Two proposed lower bounds for 9 electrons (7 up, 2 down) in a 2D trap

In the 2D continuum and in oscillator units, 9 electrons (7 up, 2 down) have H = Σ (pᵢ² + rᵢ²)/2 + Σ 3/(2rᵢⱼ), with 36 pairs. E is the lowest energy.
Test these claims.
(a) The oscillator shells give at least 21, and by convexity the classical potential energy is at least 81/13.5^(1/3), so E ≥ 21 + 81/13.5^(1/3).
(b) Use 1/r ≥ 3/(2·2.9) − r²/(2·2.9³). An antisymmetric state of 9 fermions needs 17 quanta, so E ≥ 1 + 25·√(1 − 13.5/2.9³) + 81/2.9.

Final and intermediate bounds are rounded outwards (lower ones down, upper ones up) unless marked otherwise, with their coefficients rounded in the safe direction. The gap comes from the printed bounds.

1. A determinant. Fill the unit oscillator's orbitals, labelled by right and left circular quanta: (0,0) (1,0) (0,1) (2,0) (1,1) (0,2) (3,0) for spin up; (0,0) (1,0) for spin down. The pair distribution follows from the form factors ⟨a|e^(ik·r)|b⟩, quoted without e^(−x/2), where x = k²/2. Each mode contributes the Laguerre polynomial Lₙ(y) on the diagonal, and the squared modulus (m!/n!)y^(n−m)[Lₘ^(n−m)(y)]² between m < n quanta, with y = x/2.
The diagonal form factors sum to 9 − 6x + 7x²/8 − x³/48, whose square is 81 − 108x + 207x²/4 − 87x³/8 + 65x⁴/64 − 7x⁵/192 + x⁶/2304.
Exchange removes the sum of all squared moduli, 7 + 19x²/4 − x³ + 47x⁴/192 + x⁵/192 + x⁶/2304 (spin up) and 2 + x²/4 (spin down).
Halving the rest, Σ⟨e^(ik·rᵢⱼ)⟩ = (36 − 54x + 187x²/8 − 79x³/16 + 37x⁴/96 − x⁵/48)e^(−x). By Fourier transformation, xʲe^(−x) adds to ⟨rˢ⟩ the Gaussian's value times (−s/2)(1 − s/2)…(j − 1 − s/2).
In Σ⟨1/rᵢⱼ⟩ the powers of x count as 1, 1/2, 3/4, 15/8, … times √(π/2), which gives (36 − 27 + 561/32 − 1185/128 + 1295/512 − 315/512)·√(π/2) ≤ 24.048.
No particle can lose a quantum, so the centre of mass is in its ground state, and the relative motion has the oscillator energy 12 + 8 = 20, half of it kinetic.

2. The upper bound. Stretching only the relative coordinates by t gives ⟨H⟩ ≤ 1 + 10/t² + 10t² + 36.072/t. At t = 1.36, E ≤ 51.43.

3. A bound that holds. 1/r is convex in r², so 1/r ≥ 3/(2d) − r²/(2d³) for any d > 0, which leaves a solvable oscillator. The sum of rᵢⱼ² is the particle number times the sum of squared distances from the centre of mass, so only the relative modes soften, to a frequency Ω. Here Ω² = 1 − 13.5/d³ and the constant is 81/d. Filling shells, the relative modes give at least 20Ω. At and near the optimized d:
d = 2.5: Ω = √(1 − 13.5/2.5³) ≥ 0.3687 and E ≥ 1 + 20·0.3687 + 81/2.5 ≥ 40.77
d = 2.8: Ω = √(1 − 13.5/2.8³) ≥ 0.6205 and E ≥ 1 + 20·0.6205 + 81/2.8 ≥ 42.33
d = 3.5: Ω = √(1 − 13.5/3.5³) ≥ 0.8277 and E ≥ 1 + 20·0.8277 + 81/3.5 ≥ 40.69

4. The claims.
(a) comes to 55.01 (rounded down), and is false: the trial state lies at least 3.58 below it. Both numbers use the whole trap.
(b) comes to about 45.64, which the bounds here don't decide. The argument fails. The spatial function is antisymmetric only within the 7 up and the 2 down, which needs twelve quanta.

Result: 42.33 ≤ E ≤ 51.43. The gap is 29.9% of the trial energy's rise above the free level, 51.43 − 21 = 30.43.